How a potential on C5 polarizes the rest of 1H-tetrazole

1H-Tetrazole, CH₂N₄, is the planar ring NH–N–N–N–CH, numbered 1 to 5 in that order. The ring atoms lie on a circle in the yz plane, with z pointing from its centre to N1 and numbers increasing from +z towards +y, and outside bonds are radial. It has N1–N2 = 1.33, N2–N3 = 1.29, N3–N4 = 1.36, N4–C5 = 1.31, C5–N1 = 1.36, N–H = 1.01 and C–H = 1.09 Å. Ĥ is the Coulomb Hamiltonian of 6 π electrons (30 more are frozen) in 5 orbitals: π₁² π₂² π₃² of Hartree–Fock (RHF) in cc-pVDZ, and the 2 virtual π combinations closest to the STO-3G space. Its rounded integrals define a finite-basis problem, not the continuum one. Energies are in Eh, with totals counted from E(RHF) = −256.773 Eh. The Fock levels are π₁ −0.675 (35% on N1), π₂ −0.454 (43% on N1), π₃ −0.413 (34% each on C5 and N2), π₄ 0.208 (39% on N2) and π₅ 0.269 (40% on N4). Percentages are uncertified weights of orbitals on atoms and, below, of vectors in excitations i → a of the RHF determinant (only the largest are listed).

ψ is the lowest of 50 ¹A′ states (in Cs), with energy E₀. Let O_b be the number of π electrons on atom b, in Löwdin-orthogonalized projections of the valence STO-3G functions. Adding −εO_a to Ĥ, where a is C5, changes ⟨O_b⟩ by εR_b to first order. Bound R_b, first when b is N3. Bounds are rounded outwards. Widths are taken from the printed bounds; other table entries, intermediate steps and diagnostics use unrounded values.

As an exception, the self-response's ratio to the uncoupled one comes from the printed numbers. Its range is rounded outwards.

R_b = 2⟨f|K⁻¹|g⟩, where K = Ĥ − E₀, and f and g are the parts of O_aψ and O_bψ orthogonal to ψ. An untimed diagonalization, then verified, supplies ψ and the gap in K ⪰ Δ for each symmetry in which f has a part:
symmetry | states | lowest state | Δ | f consists of | ‖f‖ | ‖g‖ | ⟨f, g⟩
¹A′ | 49 | 35% π₂ → π₄ | 0.318 | 43% π₃ → π₅ and 21% π₃ → π₄ | 0.6104 | 0.5835 | 0.0011

For any x and y, with residuals r = f − Kx and s = g − Ky, J = ⟨f, y⟩ + ⟨x, s⟩ is off by ⟨r|K⁻¹|s⟩. As ‖2K⁻¹ − 1/Δ‖ ≤ 1/Δ, R_b lies in 2J + (⟨r, s⟩ ± ‖r‖‖s‖)/Δ (Barnsley–Robinson). With x = y = 0 this is (0.001069 ± 0.6104×0.5835)/0.318 ≈ [−1.12, 1.13]. Taking x = f/ω, with f's mean excitation energy ω = 0.523, and y likewise, gives 0.0102 + (0.005517 ± 0.1418×0.1286)/0.318 ≈ [−0.03, 0.09]. Later rows make J stationary in larger spaces: the span of O_cψ over all atoms c, or excitations of the determinant. Widths are relative to the uncertified R_b = 0.0359.
x and y | dimension | ms | 2J | centre shift | ± | R_b | relative width | R_a
x = y = 0 | 0 | 0.5 | 0 | 0.003 | 1.12 | [−1.12, 1.13] | 6270% | [0.00, 2.35]
x ∝ f, y ∝ g | 1 | 0.5 | 0.01 | 0.017 | 0.057 | [−0.03, 0.09] | 334% | [1.42, 1.56]
span of all O_cψ | 4 | 0.9 | 0.006 | 0.022 | 0.052 | [−0.03, 0.09] | 334% | [1.43, 1.55]
singles | 6 | 0.6 | 0.069 | −0.06 | 0.348 | [−0.34, 0.36] | 1950% | [1.25, 2.05]
up to doubles | 27 | 0.6 | 0.047 | −0.015 | 0.196 | [−0.17, 0.23] | 1110% | [1.38, 1.85]
up to triples | 43 | 0.6 | 0.0374 | −0.004 | 0.0133 | [0.019, 0.047] | 78% | [1.489, 1.518]

2J is no bound off the diagonal: it is too high in the row 'singles' and too low in 'x ∝ f, y ∝ g'. The 4 vectors made from the correlated ψ give an interval 3.3 times narrower than the 27 excitations of the determinant.

For all atoms, beside the uncertified sum over uncoupled RHF orbitals:
b | bonds from C5 | ⟨f, g⟩ | uncoupled | x ∝ f, y ∝ g | span of all O_cψ | up to triples | first of all the trial spaces to fix the sign
C5 | 0 | 0.3726 | 1.384 | [1.42, 1.56] | [1.43, 1.55] | [1.489, 1.518] | x ∝ f, y ∝ g
N1 | 1 | −0.1344 | −0.356 | [−0.59, −0.44] | [−0.58, −0.45] | [−0.542, −0.496] | x ∝ f, y ∝ g
N4 | 1 | −0.2187 | −0.799 | [−0.91, −0.78] | [−0.90, −0.79] | [−0.867, −0.838] | x ∝ f, y ∝ g
N2 | 2 | −0.0205 | −0.213 | [−0.23, −0.09] | [−0.23, −0.10] | [−0.180, −0.149] | x ∝ f, y ∝ g
N3 | 2 | 0.0011 | −0.015 | [−0.03, 0.09] | [−0.03, 0.09] | [0.019, 0.047] | up to triples

Alternation of the sign with the number of bonds provably fails at N2. The uncoupled estimate has the wrong sign at N3. By the best bounds on R_a, the self-response is 1.07 to 1.10 times the uncoupled one.